The transverse-field Ising model on a gyroelongated hexagonal bipyramid, at Γ = 1.5

With Pauli matrices on 14 sites, H = C − Γ Σ Xᵢ and C = Σ J ZᵢZⱼ over 36 bonds:
J = −1 on the path 1–2–…–12, 1–6, 1–7, 1–8, 1–13, 2–8, 2–9, 2–13, 3–9, 3–10, 3–13, 4–10, 4–11, 4–13, 5–11, 5–12, 5–13, 6–12, 6–13, 7–12, 7–14, 8–14, 9–14, 10–14, 11–14, 12–14
Bound the lowest energy E₀.

Bounds are rounded outwards (lower ones down, upper ones up), and the values g(b) are rounded down before they are summed. Errors come from the printed bounds.

C is least, −36, in 2 configurations, such as all up. So −36 − 14×1.5 = −57 ≤ E₀ ≤ −36. Give each site half of its bonds' energy, of size at most ½Σ|J|. Xᵢ anticommutes with that, so E₀ ≥ −12×√(1.5² + 2.5²) − 2×√(1.5² + 3²) ≥ −41.694.

No off-diagonal element is positive, so E₀ ≥ min Hψ/ψ over configurations, for any ψ > 0 (Barta). Take ψ = r^(C/2) with r = 0.722. If flipping site i raises C by 2bᵢ, then Hψ/ψ = Σ g(bᵢ) with g(b) = −b/2 − 1.5×0.722ᵇ, which is at least −3.213 at b = 6, −2.795 at 5, −2.408 at 4, −2.065 at 3, −1.782 at 2, −1.583 at 1, −1.5 at 0, −1.578 at −1, −1.878 at −2, −2.486 at −3, −3.521 at −4, −5.146 at −5, −7.59 at −6. The worst configuration at 8 of the 20 values of C:
C | configurations | down spins of the worst | Hψ/ψ
−36 | 2 | {} | 2g(6) + 12g(5) ≥ −39.966
−26 | 24 | {1} | g(6) + 7g(5) + g(4) + 4g(3) + g(−5) ≥ −38.592
−24 | 4 | {13} | g(6) + 6g(5) + 6g(3) + g(−6) ≥ −39.963
−14 | 192 | {7,13} | 3g(5) + g(4) + 6g(3) + 2g(1) + g(−5) + g(−6) ≥ −39.085
−12 | 328 | {1…12} | 12g(3) + 2g(−6) ≥ −39.96
−6 | 976 | {1,3,5} | g(6) + 6g(3) + 3g(1) + g(0) + 3g(−5) ≥ −37.29
0 | 2044 | {2,4,7,9} | 4g(3) + 2g(2) + 2g(1) + 2g(−1) + 2g(−3) + 2g(−5) ≥ −33.41
12 | 108 | {7…13} | 12g(−1) + 2g(−6) ≥ −34.116
The other 12 values of C give at least −38.775, so Barta's bound is E₀ ≥ −39.966.

The eigenvector certifies −39.09065 ≤ E₀ ≤ −39.09064. It has mean X ≈ 0.30, and weight ≈ 0.73 on the 2 minima of C. Optimized Barta and Rayleigh bounds, with sizes counted after symmetry, and errors from that upper end relative to the 3.09064 that it gains below −36:
  log ψ ∝ C (1 parameter): −39.956 (28%) and −38.693 (13%)
  a weight per bond (3 parameters): −39.700 (20%) and −38.694 (13%)
  + ZᵢZⱼ at distance 2 (7 parameters): −39.397 (9.9%) and −38.983 (3.5%)
  + all ZᵢZⱼ (9 parameters): −39.326 (7.6%) and −39.000 (2.9%)
  + any function of each bᵢ (16 parameters, 0.2 s): −39.1004 (0.32%) and −39.0869 (0.12%)
Minimizing ⟨H⟩ subject only to ⟨O†O⟩ ≥ 0 needs no enumeration. It gives −39.422 (11%; 29 moments) with O spanned by 1 and single Paulis, −39.422 (11%; 77 moments) with bond ZZ too and −39.104 (0.43%; 599 moments, 2 s) with all bond strings.

The two simple lower bounds at other fields, each retuned:
Γ | anticommutation ≥ | r | Barta ≥ | E₀ ≤
0.25 | −36.18 | 0.53 | −36.14 | −36.08
1 | −38.64 | 0.67 | −37.81 | −37.36
3 | −55.35 | 0.8275 | −51.90 | −48.69
10 | −144.58 | 0.9478 | −142.32 | −141.01